Weighted cluster bounds for the Hubbard model on the honeycomb lattice at n = 1

Spin-½ electrons move on an infinite two-dimensional lattice with sites A and B in each cell. Each cell's bonds, with the far end's cell offset in brackets, are A–B, B–A(1,0), B–A(0,1). Each site has three bonds.

  H = −Σ_bonds t T_ij + Σ_sites (U/2) q_i²,

with T_ij = Σ_σ (c†_iσ c_jσ + h.c.) and q_i = n_i − 1. Here t = 1 and U = 8. There is n = 1 electron per site, and e is the ground-state energy per site. How well do clusters of 2 to 8 sites, and stars, bound e from below?

Bounds are rounded outwards (lower ones down, upper ones up), and levels are rounded down unless marked “about”. Unless stated otherwise, gaps and percentages come from the printed numbers.

Single bonds. Sharing each site's terms equally among its bonds writes H as a sum of two-site operators h.
  3 per cell: h = −T_12 + (4/3)(q_1² + q_2²). Its covalent and even ionic singlets form [[0, −2], [−2, 8/3]]. With N = 0 to 4 electrons the lowest levels are 8/3, 1/3, 4/3 − (2/3)√13 ≥ −1.0704, 1/3 and 8/3.
The minima add, so e ≥ 3 × (−1.0704)/2 = −1.6056.

Stars. Give each site its own terms and half of each of its bonds. Its neighbours then enter through a single orbital 2, with hopping ½√(Σt²).
  Σt² = 3 × 1², so h = −√0.75 T_12 + 4 q_1², with lowest levels 4, 2 − 0.5√19 ≥ −0.1795, 2 − √7 ≥ −0.6458, 2 − 0.5√19 ≥ −0.1795 and 4 for N = 0 to 4.
So e ≥ 2 × (−0.6458)/2 = −0.6458.

Upper bounds come from trial states. Uncorrelated sites, filled at random so as to minimize just the on-site terms, have energy 0. A Hartree–Fock state (local spins up to 0.46, hardly any net spin) gives e ≤ −0.3639. Separate strips holding 11/12 of the bonds, in matrix-product states of bond dimension 120, give e ≤ −0.3965. A gap is the distance from a lower bound to −0.3965, relative to the energy 0.3965 gained over the uncorrelated sites.

Anderson's clusters. Averaging a ground state over the lattice's symmetries keeps its energy and gives equivalent terms equal means. All sites are equivalent. So if a cluster operator h has the same total coefficient, for each type of term, as one cell of H, then 2e = ⟨h⟩, which is at least the lowest level λ of h over all sectors of particle number and Sᶻ. Particle–hole symmetry makes a chemical potential unnecessary. A cluster's means refer to the lowest state of h, or to a mixture if there are several. The table gives the lower bound on e when each total is shared equally, and when the shares are optimized. Sites are named by position, so B10 is site B of cell (1,0).
row | sites | shape | bonds | largest sector | equal weights | optimized | gap | seconds
(a) | A00 B00 A01 | path | 2 | 9 | −1.0035 | −0.8827 | 123% | <0.1
(b) | A00 B00 A01 A10 | star | 3 | 36 | −0.8137 | −0.6181 | 56% | <0.1
(c) | A01 B01 A10 B10 A11 | path | 4 | 100 | −0.8661 | −0.7431 | 87% | 0.1
(d) | A00 B00 A01 B01 A10 | tree | 4 | 100 | −0.8407 | −0.5997 | 51% | 0.2
(e) | B00 A01 B01 A10 B10 A11 | 6-ring | 6 | 400 | −0.7320 | −0.7320 | 85% | <0.1
(f) | A01 B01 A02 B10 A11 B11 | tree | 5 | 400 | −0.7752 | −0.5579 | 41% | 0.3
(g) | A00 B00 A01 B01 A10 B10 A11 | 6-ring, one dangling site | 7 | 1225 | −0.6925 | −0.5836 | 47% | 1
(h) | A01 B01 A02 B02 B10 A11 B11 | tree | 6 | 1225 | −0.7878 | −0.5466 | 38% | 1
(i) | A01 B01 A02 B02 B10 A11 B11 A12 | 6-ring, two dangling sites | 8 | 4900 | −0.6918 | −0.5414 | 37% | 9
(j) | A01 B01 A02 A10 B10 A11 B11 A20 | tree | 7 | 4900 | −0.7425 | −0.5240 | 32% | 4
With equal weights (c), (d), (h) and (j) each lose to some smaller cluster. Optimized, (b) with 4 sites beats every equal-weight row. At equal size, optimized (f) beats (e), (h) beats (g) and (j) beats (i) despite having fewer bonds.

Number the sites as listed, from 1. Row (a) has bonds 12 23. Its optimized weights round to
  h = −3(T_12 + T_23)/2 + 1.23(q_1² + q_3²)/2 + 6.77 q_2².
With 0, 1, 2, … electrons the lowest levels are about 8.00, 0.57, −1.38, −1.765, −1.38, 0.57, 8.00. The proved minimum gives e ≥ −1.7653/2 ≥ −0.8827.

Row (d) has bonds 12 23 25 34. Its optimized weights round to
  h = −1.81(T_12 + T_25)/2 − 1.06 T_23 − 0.13 T_34 + 0.62(q_1² + q_5²)/2 + 6.26 q_2² + 1.16 q_3² − 0.04 q_4².
The levels are about 8.00, 1.28, −0.47, −0.97, −1.203, −1.199, −1.203, −0.97, −0.47, 1.28, 8.00. The proved minimum gives e ≥ −1.2033/2 ≥ −0.6017. A separate certificate, not shown, has less rounded coefficients, and its own minimum over all particle numbers gives −0.5997.

Row (f) has bonds 12 23 25 45 56. Its optimized weights round to
  h = −1.94(T_12 + T_23 + T_45 + T_56)/4 − 1.06 T_25 + 0.63(q_1² + q_3² + q_4² + q_6²)/4 + 7.37(q_2² + q_5²)/2.
The levels are about 8.00, 3.15, −0.20, −0.56, −0.90, −1.00, −1.116, −1.00, −0.90, −0.56, −0.20, 3.15, 8.00. The proved minimum gives e ≥ −1.1158/2 = −0.5579.

Row (j) has bonds 12 23 26 45 56 58 67. In its certificate, h is the sum over rows of the coefficient times the average of the operators.
operators | equal share | mean at equal shares (uncertified) | optimized coefficient, rounded
T_ij, total −3:
  T_12, T_23, T_45, T_58 | 4/7 | 0.92 | −1.02
  T_26, T_56 | 2/7 | 0.58 | −1.56
  T_67 | 1/7 | 1.15 | −0.42
q_i², total 8:
  q_1², q_3², q_4², q_8² | 1/2 | 0.09 | 0.29
  q_2², q_5² | 1/4 | 0.20 | 4.06
  q_6² | 1/8 | 0.20 | 3.45
  q_7² | 1/8 | 0.12 | 0.2
The levels are about 8.00, 3.91, 1.36, −0.33, −0.59, −0.81, −0.95, −1.00, −1.048, −1.00, −0.95, −0.81, −0.59, −0.33, 1.36, 3.91, 8.00. The proved minimum gives e ≥ −1.0481/2 ≥ −0.5241. A separate certificate with less rounded coefficients gives −0.5240. Equal weights let ⟨T_67⟩ exceed ⟨T_26⟩ by 0.57, and the optimum brings both to about 0.69.

Reweighting (j) gains 0.2185, or 63% of its gap at equal weights. By the unrounded bounds of separate runs, reweighting only q_i² gives 53% of that gain and only T_ij gives 9%.

The gap 0.1275 of (j) splits among the terms of H by the difference of their uncertified means:
term | coefficient per site | mean in the bound | in the best trial state | part of the gap
T_ij | −1.5 | 0.693 | 0.496 | 0.296
q_i² | 4 | 0.129 | 0.087 | −0.168

Result: −0.5240 ≤ e ≤ −0.3965, a gap of 32%. The lower bound comes from the separate certificate for row (j). The best mean-field energy found, −0.3639, is too high by 0.0326 to 0.1601.